Stretching zero-point energy of oxirane

Consider the 4 bonds to hydrogen of oxirane (SMILES C1CO1), leaving out all other motion: 1, 2, 3 and 4 are C–H (1.099 Å, a = 1.95 Å⁻¹). With Δrᵢ a bond's extension and aᵢ its Morse parameter, let xᵢ = aᵢΔrᵢ ∈ ℝ, pᵢ = −i∂/∂xᵢ and yᵢ = 1 − exp(−xᵢ). Wilson's kinetic matrix and B3LYP/def2-SVP force constants, rounded and without couplings under 0.4%, give symmetric matrices g and f. In cm⁻¹, H = p·gp + y·fy, with

p·gp = 68.9(p₁² + p₂² + p₃² + p₄²) − 4.5(p₁p₂ + p₃p₄),
y·fy = 35500(y₁² + y₂² + y₃² + y₄²) + 430(y₁y₂ + y₃y₄).

Bound its lowest eigenvalue E. All claims are about this model, not about experiment.

Bounds, including any figure marked "at least", are rounded outwards (lower ones down, upper ones up); within lower bounds, ε and d·η/2 are rounded up, and the bonds' energies down, while the full N is shrunk slightly. The percentages below come from the printed numbers.

Uncoupled, each bond would be a Morse oscillator with energy √(gᵢᵢfᵢᵢ) − gᵢᵢ/4, in all 4·1546.7283 = 6186.9132. Since |2gᵢⱼpᵢpⱼ| ≤ ε(gᵢᵢpᵢ² + gⱼⱼpⱼ²) for ε = |gᵢⱼ|/√(gᵢᵢgⱼⱼ), and likewise for f, paying for the cross terms leaves the shares (0.967, 0.967, 0.967, 0.967) of the gᵢᵢ and (0.993, 0.993, 0.993, 0.993) of the fᵢᵢ. So E ≥ 4·1515.88 = 6063.52, and with one quantum in bond 1 the next level is at least 8995.34.

Completing a square with any vector field F(x) gives p·gp ≥ div F − F·g⁻¹F. Take F = N(y − η) for a matrix N with diagonal d, so that div F = Σdᵢ(1 − yᵢ), and put η = f⁻¹d/2. What remains is a quadratic form, and

E ≥ tr N − d·η/2 whenever f − Nᵀg⁻¹N ⪰ 0.

For N = diag(1542.8, 1542.8, 1542.8, 1542.8) that matrix has the pivots 917, 5.18, 917, 5.18, and E ≥ 6171.2 − 66.65. The choice N = √(gf) makes the matrix vanish. Its trace is half the sum of the harmonic frequencies 3085.7, 3085.7, 3168.9, 3168.9, which before their rounding is at least 6254.6410. It has d = (1563.66, 1563.66, 1563.66, 1563.66) and η = (0.0219, 0.0219, 0.0219, 0.0219), whose unrounded values give d·η/2 ≤ 68.4596. A rounded version that passes the test exactly is N = [1563.65, −20.8, 0, 0; −20.8, 1563.65, 0, 0; 0, 0, 1563.65, −20.8; 0, 0, −20.8, 1563.65], which gives 6186.141.

From above, take the product of exp(−bᵢ(1 − mᵢ)xᵢ + bᵢyᵢ), with b = (22.7, 22.7, 22.7, 22.7) and means ⟨y⟩ = m = (0.0219, 0.0219, 0.0219, 0.0219). Its energy is 3059.56 (kinetic) + 3059.26 (variances) + 68.52 (m·fm). Ritz's method multiplies it by polynomials in y. Each distance below is to the best opposite bound, 6186.190173 or 6186.190175, relative to the anharmonic correction 68.4596.

method | bound | distance | time
N diagonal | ≥ 6104.55 | 119% | 20 ms
N on bonds that meet (8 entries) | ≥ 6186.1814 | 0.013% | 10 ms
N full (16 entries) | ≥ 6186.1814 | 0.013% | 2 ms
degree 0 (1 function) | ≤ 6187.4 | 1.8% | 30 ms
degree 2 (15 functions) | ≤ 6186.208 | 0.026% | 20 ms
degree 4 (70 functions) | ≤ 6186.190192 | 2.8×10⁻⁵% | 30 ms
degree 6 (210 functions) | ≤ 6186.190175 | 2.9×10⁻⁶% | 50 ms

Temple's inequality, with the variance 0.001327 at degree 6 and the next level's bound 8995.34, gives E ≥ 6186.190173. That beats the full N. So 6186.190173 ≤ E ≤ 6186.190175 for oxirane, and the uncoupled value is too high by at least 0.72.

Forcing some entries of N to zero, and maximizing its trace again, shows what the 3 kinds of pair with the largest |NᵢⱼNⱼᵢ| are worth; the loss is the fall in the lower bound. Couplings are relative to the geometric mean of the diagonal, and the correlation of the y's is the Ritz state's.

pairs | bonds | in g | in f | correlation | loss
(1,2) (3,4) | C–H, C–H | −0.033 | 0.006 | −0.019 | 81
(1,3) (2,4) | C–H, C–H | 0 | 0 | −2×10⁻¹¹ | <0.3
(1,4) (2,3) | C–H, C–H | 0 | 0 | −2×10⁻¹¹ | <0.3

For other masses, recalculate the full N, and the Ritz value at degree 6 with b and m adapted to the new g. A deuteron on bond 1 makes g₁₁ = 37.12 and 5777.7980 ≤ E ≤ 5777.8077.

Gaps and ratios use the printed bounds unless stated. Intermediate decimals and uncertified values are each rounded from full precision. The final lower bound is from Temple's inequality. The rounded N that is printed proves less.